Two-dimensional He⁺ in a strip of width 0.275: a lower bound from the local energy, built term by term

An electron moves in the xz plane at distance r from a nucleus of charge 2 fixed at the origin. A hard wall confines it to −0.025 ≤ z ≤ 0.25. E is the ground-state energy. In atomic units
  H = −∇²/2 + V, with V = −2/r.
A large variational calculation gives E ≈ 55.1525 (computed). The task is to prove a lower bound without a basis set.

The configurations are |z| ≤ r with −0.025 ≤ z ≤ 0.25. The lowest state is unique and has no nodes, so it is a function of r and z. With Δ = ∇²,
  |∇r|² = 1, |∇z|² = 1, ∇r·∇z = z/r, Δr = 1/r, Δz = 0.

The local energy of φ = exp(−S) is
  W = Hφ/φ = V + ΔS/2 − |∇S|²/2.
For any state ψ of this form, integration by parts gives ⟨ψ|H − W|ψ⟩ = ∫|∇ψ − ψ∇φ/φ|²/2 ≥ 0, so E ≥ inf W (Barta's inequality). Here S must be finite inside the region. It may have cusps, but no kink across a line, which would add a delta function to W. W is concave in the coefficients of S, so optimizing them is a convex problem with one constraint for each configuration, and only a few constraints are active. Adding a multiple of f to S changes W at the rate Δf/2 − ∇S·∇f. It can raise the best bound by at most its coefficient times the sum of these rates, weighted by the active constraints' Lagrange multipliers. Limits are for ε → 0⁺. Where W diverges, the constraint is that its leading coefficient is not negative, and the rates are those of that coefficient. The rates use the printed coefficients. Multipliers and optimized values are only computed. The multipliers add up to 1, apart from those where W diverges, and negligible ones are left out. “Proved” means that W ≥ the bound, with its denominators cleared, was verified rigorously for all configurations by Bernstein subdivision. Proved bounds are rounded down, and the gaps and their percentages come from the bounds and E as printed.

Start with S = αr + βz + γ ln(1/40 + z) + δ ln(0.25 − z), for which
  W = (α − 4)/(2r) − α²/2 − δ/(2(0.25 − z)²) − γ/(2(1/40 + z)²) − (β − δ/(0.25 − z) + γ/(0.025 + z))²/2 − αz(β − δ/(0.25 − z) + γ/(0.025 + z))/r.
With δ = −1, γ = −0.9, β = −1.9 and α = 4.2, E ≥ 38.6 is proved, which leaves a gap of 17 to the computed E.
At the optimum, the active constraints are:
  (1) r = 1/ε + 0.087, z = 0.087 (far away, at 90° to +z): multiplier 0.59
  (2) r = 0.166, z = 0.166 (along +z): multiplier 0.38
  (3) r = 0.0026, z = −0.0026 (along −z): multiplier 0.03
  (4) r = 0.25, z = 0.25 − ε (at the wall, along +z): ε²W → −δ²/2 − δ/2, multiplier 29
Constraint (1) lies on r = 1/ε + z, where
  W → −α²/2 − 8δ/(1 − 4z)² − γ/(2(1/40 + z)²) − (β − 4δ/(1 − 4z) + γ/(0.025 + z))²/2.

Each new term comes from a scan of simple ones, with constants sized from the variational wave function. Every candidate in turn is added, with all the coefficients roughly optimized, and one is picked by how much of the gap it closes, with a penalty for a long Δf. The other candidates shown are sampled afterwards, favouring those that gain, but leaving out any that beat it or nearly tie. Pairs of the candidates shown are tried too, though some may be skipped. A pair is kept only if it looks clearly better than those tried that include the term picked and have no tiny coefficient. The search also tries dropping a term that it added earlier, or changing any constant in it. These tries are reported only when they are adopted.

Round 1. About 55 candidates are tried for a term ηf, including these:
  f = z⁴/(0.1 + r), Δf = 12z²/(0.1 + r) − 9z⁴/(r(0.1 + r)²) + 2z⁴/(0.1 + r)³.
  f = 1/(0.3 + r − z), Δf = −1/(r(0.3 + r − z)²) + 4/(0.3 + r − z)³ − 4z/(r(0.3 + r − z)³).
  f = ln(0.02 + r² − z²), Δf = 2/(0.02 + r² − z²) − 4r²/(0.02 + r² − z²)² + 4z²/(0.02 + r² − z²)².
  f = ln(0.1 + r + z), Δf = 1/(r(0.1 + r + z)) − 2/(0.1 + r + z)² − 2z/(r(0.1 + r + z)²).
  f = z/(0.5 + r), Δf = 2z/(0.5 + r)³ − 3z/(r(0.5 + r)²).
  f = ln(0.1 + r − z), Δf = 1/(r(0.1 + r − z)) − 2/(0.1 + r − z)² + 2z/(r(0.1 + r − z)²).
  f = r² − z², Δf = 2. It makes ε²W → −2η² at r = 1/ε, z = 0, so η = 0.
With all the coefficients optimized again:
  f | rates at (1), (2), (3), (4) | weighted sum | best η | bound
  z⁴/(0.1 + r) | 0, −0.18, 0.00036, 0 | −0.068 | −9.3 | 39.3
  1/(0.3 + r − z) | 0, −33, −1000, 0 | −43 | −0.077 | 41.8
  ln(0.02 + r² − z²) | 0, 50, 50, 0 | 21 | 0.078 | 40.1
  ln(0.1 + r + z) | 0, −48, 1900, 0 | 39 | 0.15 | 42.4
  z/(0.5 + r) | 0, −14, 90, 0 | −2.6 | −0.68 | 39.8
  ln(0.1 + r − z) | 0, 30, 840, 0 | 37 | 0.094 | 41.8
Keep ln(0.1 + r + z), so that S = αr + βz + γ ln(1/40 + z) + δ ln(0.25 − z) + η ln(0.1 + r + z).
With η = 0.15, δ = −1, γ = −0.95, β = −2.2 and α = 2.8, E ≥ 41.9 is proved, which leaves a gap of 13.
At the optimum, the active constraints are:
  (1) r = 0.132, z = 0.132 (along +z): multiplier 0.72
  (2) r = 1/ε + 0.075, z = 0.075 (far away, at 90° to +z): W → −α²/2 − β²/2 − 10βγ + 40βδ/7 − 50γ² + 400γδ/7 − 800δ²/49 − 50γ − 800δ/49, multiplier 0.26
  (3) r = 0.006, z = −0.006 (along −z): multiplier 0.02
  (4) r = 0.25, z = 0.25 − ε (at the wall, along +z): ε²W → −δ²/2 − δ/2, multiplier 41
Constraint (1) lies on r = z, where
  W = (α − 4)/(2z) − 8δ/(1 − 4z)² + η/(2z(0.1 + 2z)) − 2η/(0.1 + 2z)² − γ/(2(1/40 + z)²) − (α + β − 4δ/(1 − 4z) + 2η/(0.1 + 2z) + γ/(0.025 + z))²/2.

Round 2. About 55 candidates are tried for a term ζf, including these:
  f = r², Δf = 4. It makes ε²W → −2ζ² at r = 1/ε, z = 0, so ζ = 0.
  f = z², Δf = 2.
  f = z³, Δf = 6z.
  f = z²/(0.1 + r), Δf = 2/(0.1 + r) − 5z²/(r(0.1 + r)²) + 2z²/(0.1 + r)³.
With all the coefficients optimized again:
  f | rates at (1), (2), (3), (4) | weighted sum | best ζ | bound
  z² | −0.016, 1.9, 0.39, 0 | 0.49 | 11 | 45.8
  z³ | 0.19, 0.33, −0.012, 0 | 0.22 | 23 | 46.3
  z²/(0.1 + r) | −3.6, 0, 2.5, 0 | −2.5 | −0.63 | 43.6
Some of their pairs, including the one that looked best, as ζf + κg:
  f | g | best ζ, κ | bound
  z³ | z²/(0.1 + r) | 24, −0.70 | 48.3
  z² | z³ | 3.2, 16 | 46.4
  z² | z²/(0.1 + r) | 12, −1.3 | 49.6
Keep z² and z²/(0.1 + r), so that S = αr + βz + γ ln(1/40 + z) + δ ln(0.25 − z) + η ln(0.1 + r + z) + ζz² + κz²/(0.1 + r).
With κ = −1.3, ζ = 12, η = 0.3, δ = −1, γ = −0.93, β = −4.1 and α = 1.6, E ≥ 49.4 is proved, which leaves a gap of 5.8.
At the optimum, the active constraints are:
  (1) r = 0.132, z = 0.077 (at 54° to +z): multiplier 0.68
  (2) r = 0.185, z = 0.185 (along +z): multiplier 0.29
  (3) r = 0.008, z = −0.008 (along −z): multiplier 0.02
  (4) r = 1/ε + 0.02, z = 0.02 (far away, at 90° to +z): multiplier 0.01
  (5) r = 0.25, z = 0.25 − ε (at the wall, along +z): ε²W → −δ²/2 − δ/2, multiplier 15
Constraint (3) lies on r = −z, where
  W = −(α + 10η − 4)/(2z) + ζ + 10κ/(1 − 10z) + 250κz/(1 − 10z)² + 1000κz²/(1 − 10z)³ − 8δ/(1 − 4z)² − γ/(2(1/40 + z)²) − (α − β − 2ζz − 20κz/(1 − 10z) − 100κz²/(1 − 10z)² + 4δ/(1 − 4z) − γ/(0.025 + z))²/2.

Round 3. Try other constants in the term ln(0.1 + r + z), written as ln(k + r + z):
  k = 0.02: 51.3
  k = 0.05: 50.5
  k = 0.3: 47.6
  k = 0.5: 46.5
Keep k = 0.02, so that S = αr + βz + γ ln(1/40 + z) + δ ln(0.25 − z) + η ln(0.02 + r + z) + ζz² + κz²/(0.1 + r).
With κ = −1, ζ = 10, η = 0.07, δ = −1, γ = −0.97, β = −3.1 and α = 2.02, E ≥ 51.2 is proved, which leaves a gap of 4.0.
At the optimum, the active constraints are:
  (1) r = 0.124, z = 0.067 (at 57° to +z): multiplier 0.613
  (2) r = 0.177, z = 0.177 (along +z): multiplier 0.38
  (3) r = 0.013, z = −0.013 (along −z): multiplier 0.007
  (4) r = 0.25, z = 0.25 − ε (at the wall, along +z): ε²W → −δ²/2 − δ/2, multiplier 20

Round 4. About 50 candidates are tried for a term νf, including these:
  f = ln(0.3 + r + z), Δf = 1/(r(0.3 + r + z)) − 2/(0.3 + r + z)² − 2z/(r(0.3 + r + z)²).
  f = ln(0.2 + r² − z²), Δf = 2/(0.2 + r² − z²) − 4r²/(0.2 + r² − z²)² + 4z²/(0.2 + r² − z²)².
  f = ln(0.1 + r + z).
  f = z²/(0.5 + r), Δf = 2/(0.5 + r) − 5z²/(r(0.5 + r)²) + 2z²/(0.5 + r)³.
  f = z³/(0.5 + r)², Δf = 6z/(0.5 + r)² − 14z³/(r(0.5 + r)³) + 6z³/(0.5 + r)⁴.
  f = z³/(0.5 + r)³, Δf = 6z/(0.5 + r)³ − 21z³/(r(0.5 + r)⁴) + 12z³/(0.5 + r)⁵.
With all the coefficients optimized again:
  f | rates at (1), (2), (3), (4) | weighted sum | best ν | bound
  ln(0.3 + r + z) | 16.5, −33.6, 128, 0 | −1.8 | −0.77 | 52.6
  ln(0.2 + r² − z²) | 2.2, 5, 5, 0 | 3.3 | 0.74 | 53.4
  ln(0.1 + r + z) | 20, −51, 380, 0 | −4.5 | −0.34 | 52.2
  z²/(0.5 + r) | 2.6, −4.3, −2.3, 0 | −0.056 | −4.0 | 51.5
  z³/(0.5 + r)² | 0.65, −1.3, 0.016, 0 | −0.095 | −8.2 | 52.1
  z³/(0.5 + r)³ | 0.991, −2.05, 0.0372, 0 | −0.17 | −7.8 | 52.2
Keep ln(0.2 + r² − z²), so that S = αr + βz + γ ln(1/40 + z) + δ ln(0.25 − z) + η ln(0.02 + r + z) + ζz² + κz²/(0.1 + r) + ν ln(0.2 + r² − z²).
With ν = 0.74, κ = −0.9, ζ = 11, η = 0.08, δ = −0.993, γ = −0.991, β = −2.76 and α = 1.4, E ≥ 53.38 is proved, which leaves a gap of 1.8.
At the optimum, the active constraints are:
  (1) r = 0.335, z = 0.094 (at 74° to +z): multiplier 0.455
  (2) r = 0.075, z = 0.064 (at 31° to +z): multiplier 0.35
  (3) r = 0.202, z = 0.202 (along +z): multiplier 0.19
  (4) r = 0.015, z = −0.015 (along −z): multiplier 0.005

Round 5. About 50 candidates are tried for a term τf, including these:
  f = z⁴/(0.2 + r)², Δf = 12z²/(0.2 + r)² − 18z⁴/(r(0.2 + r)³) + 6z⁴/(0.2 + r)⁴.
  f = ln(0.02 + z²), Δf = 2/(0.02 + z²) − 4z²/(0.02 + z²)².
  f = z³/(0.5 + r)².
  f = z/(0.1 + r), Δf = 2z/(0.1 + r)³ − 3z/(r(0.1 + r)²).
  f = ln(0.02 + r² − z²).
  f = z³/(0.5 + r)³.
With all the coefficients optimized again:
  f | rates at (1), (2), (3), (4) | weighted sum | best τ | bound
  z⁴/(0.2 + r)² | 0.20, 0.31, −2.3, −0.0019 | −0.24 | −3.9 | 54.18
  ln(0.02 + z²) | 29, 57, −130, −99 | 8.0 | 0.081 | 53.94
  z³/(0.5 + r)² | 0.48, 0.66, −3.3, 0.090 | −0.18 | −5.2 | 54.20
  z/(0.1 + r) | 5.6, −6.5, −30, 860 | −1.1 | −0.069 | 53.48
  ln(0.02 + r² − z²) | −22, 35, 50, 50 | 12 | 0.039 | 53.71
  z³/(0.5 + r)³ | 0.56, 1.0, −4.5, 0.18 | −0.25 | −3.4 | 54.05
Keep z³/(0.5 + r)², so that S = αr + βz + γ ln(1/40 + z) + δ ln(0.25 − z) + η ln(0.02 + r + z) + ζz² + κz²/(0.1 + r) + ν ln(0.2 + r² − z²) + τz³/(0.5 + r)².
With τ = −5, ν = 0.8, κ = −0.6, ζ = 13.93, η = 0.077, δ = −0.9998, γ = −0.974, β = −3.388 and α = 1.44, E ≥ 54.17 is proved, which leaves a gap of 0.98.

In all, S = 1.44r − 3.388z − 0.974 ln(0.025 + z) − 0.9998 ln(0.25 − z) + 0.077 ln(0.02 + r + z) + 13.93z² − 0.6z²/(0.1 + r) + 0.8 ln(0.2 + r² − z²) − 5z³/(0.5 + r)²
gives E ≥ 54.17. The gap is 5.9% of the first one. Optimized, all the terms give 54.20, and leaving out one that was added earlier would give:
  without ln(0.02 + r + z): 46.5
  without z²: 49.4
  without z²/(0.1 + r): 53.35
  without ln(0.2 + r² − z²): 52.1